Testing the harmonic approximation for a quartic potential in three dimensions

A particle in three dimensions has H = −∇² + V with V = r⁴ (ħ²/2m = 1). E₀ is its lowest energy with angular momentum ℓ = 1. Let C be the estimate of E₀ from the harmonic approximation at the minimum of V + 2/r², the effective potential of the reduced radial equation. Prove or refute the claim E₀ ≥ C.

Bounds are rounded outwards (lower ones down, upper ones up), and in the proof C is rounded towards E₀. Gaps and percentages come from the rounded numbers as printed.

Writing ψ = rYf(r), with Y a spherical harmonic, makes f a radial function in 5 dimensions, with ∇²f = f″ + 4f′/r and weight r⁴.

With the centrifugal term, r⁴ + 2/r² has its least value 3 at r = 1, where its second derivative in r is 24. So C = 3 + √12 = 3 + 2√3 < 6.4642.

For real W(r), integrating ‖f′ + Wf‖² by parts gives H = A†A + U, with A = d/dr + W and U = V + div W − W², where div W = W′ + 4W/r (it is enough to treat f that vanish near r = 0). As A†A ≥ 0, E₀ ≥ inf U, and a number lies under U if the difference can be written with no negative term. With W = br² + a, U = (1 − b²)r⁴ − 2abr² + 6br − a² + 4a/r, and inf U is largest near a = 0.773 and b = 0.984. For W = 15r²/16 + 13/16,
  div W = 45r/8 + 13/(4r) and W² = 225r⁴/256 + 195r²/128 + 169/256
  U = 31r⁴/256 − 195r²/128 + 45r/8 − 169/256 + 13/(4r)
  r(U − 27/4) = 31r⁵/256 − 195r³/128 + 45r²/8 − 1897r/256 + 13/4 = (r − 1)²[(r − 2)²(31r/256 + 93/128) + 323r/256 + 3/32] + (1/16)(r − 2)² ≥ 0
so E₀ ≥ 27/4 = 6.75. That exceeds C, so the claim is true here.

Upper bound. The mean energy of any trial state is at least E₀. The state f = e^(−ar²/2) has ⟨rⁿ⁺²⟩/⟨rⁿ⟩ = (n + 5)/(2a), and kinetic energy 5a/2. So ⟨H⟩ = 5a/2 + 35/(4a²), which has a minimum near a = 1.91, and a = 2 gives E₀ ≤ 5 + 35/16 = 115/16 = 7.1875.

A more flexible state does better. Take f = (1 + 2r²/3)φ with φ = e^(−5r²/4), so that f′/φ = −5r³/3 − 7r/6. Averaging over the normalized φ², ⟨rⁿ⁺²⟩/⟨rⁿ⟩ = (n + 5)/5, so ⟨r²⟩ = 1, ⟨r⁴⟩ = 7/5, ⟨r⁶⟩ = 63/25 and ⟨r⁸⟩ = 693/125. Then
  norm = ⟨4r⁴/9 + 4r²/3 + 1⟩ = 28/45 + 4/3 + 1 = 133/45
  kinetic = ⟨25r⁶/9 + 35r⁴/9 + 49r²/36⟩ = 7 + 49/9 + 49/36 = 497/36
  potential = ⟨4r⁸/9 + 4r⁶/3 + r⁴⟩ = 308/125 + 84/25 + 7/5 = 903/125
and E₀ ≤ (497/36 + 903/125)/(133/45) = 13519/1900 < 7.1153.

So 6.7500 ≤ E₀ ≤ 7.1153, a gap of 5.1% of the height above the bottom of the well. Numerically (uncertified) E₀ ≈ 7.10844. On the same scale the lower bound misses it by 5.0%, and the upper bounds 7.1875 and 7.1153 by 1.1% and 0.097%. C ≈ 6.46410 lies below the numerical E₀ by 9.1% of that scale.